Kambe's coupling scheme for a Heisenberg magnet on a graph of five sites and seven bonds

Site i has spin sᵢ and spin vector Sᵢ (ħ = 1). Find the lowest eigenvalue E₀, and the fields h at which the magnetization jumps when −hΣᵢ Sᵢᶻ is added, for
  (a) H = 2S₁·S₂ + S₁·S₄ + S₁·S₅ + S₂·S₄ + S₂·S₅ + S₃·S₄ + S₃·S₅, with all spins 1
  (b) H = 2S₁·S₂ + S₁·S₄ + S₁·S₅ + S₂·S₄ + S₂·S₅ + S₃·S₄ + S₃·S₅, with spin 1 on sites 1 and 2; 1/2 on sites 3, 4 and 5
  (c) H = 5S₁·S₂ + 2S₁·S₄ + 2S₁·S₅ + 2S₂·S₄ + 2S₂·S₅ + 2S₃·S₄ + 2S₃·S₅, with all spins 1/2
  (d) H = −2S₁·S₂ + S₁·S₄ + S₁·S₅ + S₂·S₄ + S₂·S₅ + S₃·S₄ + S₃·S₅, with all spins 1/2

(a) Let A = S₁ + S₂, B = A + S₃, C = S₄ + S₅, S = B + C. Then
  H = 2S₁·S₂ + B·C = A² − (1/2)B² − (1/2)C² + (1/2)S² − 4.
These squares commute, a group of spin p has the square p(p + 1), and only the triangle rule ties their spins. For each spin of each group, keep the least sum of the terms within it, with the spins of its two parts that reach it:
  For A, spin 0 gives 0; 1 gives 2; 2 gives 6
  For B, spin 0 from (1, 1) gives 2; 1 from (0, 1) gives −1; 2 from (1, 1) gives 2 − 3 = −1; 3 from (2, 1) gives 6 − 6 = 0
  For C, spin 0 gives 0; 1 gives −1; 2 gives −3
  For S, spin 0 from (2, 2) gives −1 − 3 = −4; 1 from (1, 2) gives −1 − 3 + 1 = −3; 2 from (1, 2) gives −1 − 3 + 3 = −1; 3 from (1, 2) gives −1 − 3 + 6 = 2; 4 from (2, 2) gives −1 − 3 + 10 = 6; 5 from (3, 2) gives −3 + 15 = 12

So E₀ = −4 − 4 = −8, at total spin 0. Minimizing each square separately would give −13, 63% too low. The slopes of the lower convex hull of the last line are the fields: the magnetization jumps to 1 at h = 1, to 2 at h = 2, to 3 at h = 3, to 4 at h = 4 and to 5 at h = 6.

(b) With the same groups,
  H = 2S₁·S₂ + B·C = A² − (1/2)B² − (1/2)C² + (1/2)S² − 4.
The least partial sums are
  For A, spin 0 gives 0; 1 gives 2; 2 gives 6
  For B, spin 1/2 from (0, 1/2) gives −3/8; 3/2 from (1, 1/2) gives 2 − 15/8 = 1/8; 5/2 from (2, 1/2) gives 6 − 35/8 = 13/8
  For C, spin 0 gives 0; 1 gives −1
  For S, spin 1/2 from (1/2, 1) gives −3/8 − 1 + 3/8 = −1; 3/2 from (1/2, 1) gives −3/8 − 1 + 15/8 = 1/2; 5/2 from (3/2, 1) gives 1/8 − 1 + 35/8 = 7/2; 7/2 from (5/2, 1) gives 13/8 − 1 + 63/8 = 17/2

So E₀ = −1 − 4 = −5, at total spin 1/2. Minimizing each square separately would give −9, 80% too low. The magnetization jumps to 3/2 at h = 3/2, to 5/2 at h = 3 and to 7/2 at h = 5.

(c) With the same groups,
  H = 5S₁·S₂ + 2B·C = (5/2)A² − B² − C² + S² − 15/4.
The least partial sums are
  For A, spin 0 gives 0; 1 gives 5
  For B, spin 1/2 from (0, 1/2) gives −3/4; 3/2 from (1, 1/2) gives 5 − 15/4 = 5/4
  For C, spin 0 gives 0; 1 gives −2
  For S, spin 1/2 from (1/2, 1) gives −3/4 − 2 + 3/4 = −2; 3/2 from (1/2, 1) gives −3/4 − 2 + 15/4 = 1; 5/2 from (3/2, 1) gives 5/4 − 2 + 35/4 = 8

So E₀ = −2 − 15/4 = −23/4, at total spin 1/2. Minimizing each square separately would give −35/4, 52% too low. The magnetization jumps to 3/2 at h = 3 and to 5/2 at h = 7.

(d) With the same groups,
  H = −2S₁·S₂ + B·C = −A² − (1/2)B² − (1/2)C² + (1/2)S² + 3/2.
The least partial sums are
  For A, spin 0 gives 0; 1 gives −2
  For B, spin 1/2 from (1, 1/2) gives −2 − 3/8 = −19/8; 3/2 from (1, 1/2) gives −2 − 15/8 = −31/8
  For C, spin 0 gives 0; 1 gives −1
  For S, spin 1/2 from (3/2, 1) gives −31/8 − 1 + 3/8 = −9/2; 3/2 from (3/2, 1) gives −31/8 − 1 + 15/8 = −3; 5/2 from (3/2, 1) gives −31/8 − 1 + 35/8 = −1/2

So E₀ = −9/2 + 3/2 = −3, at total spin 1/2. Every square is at its own optimum. The magnetization jumps to 3/2 at h = 3/2 and to 5/2 at h = 5/2.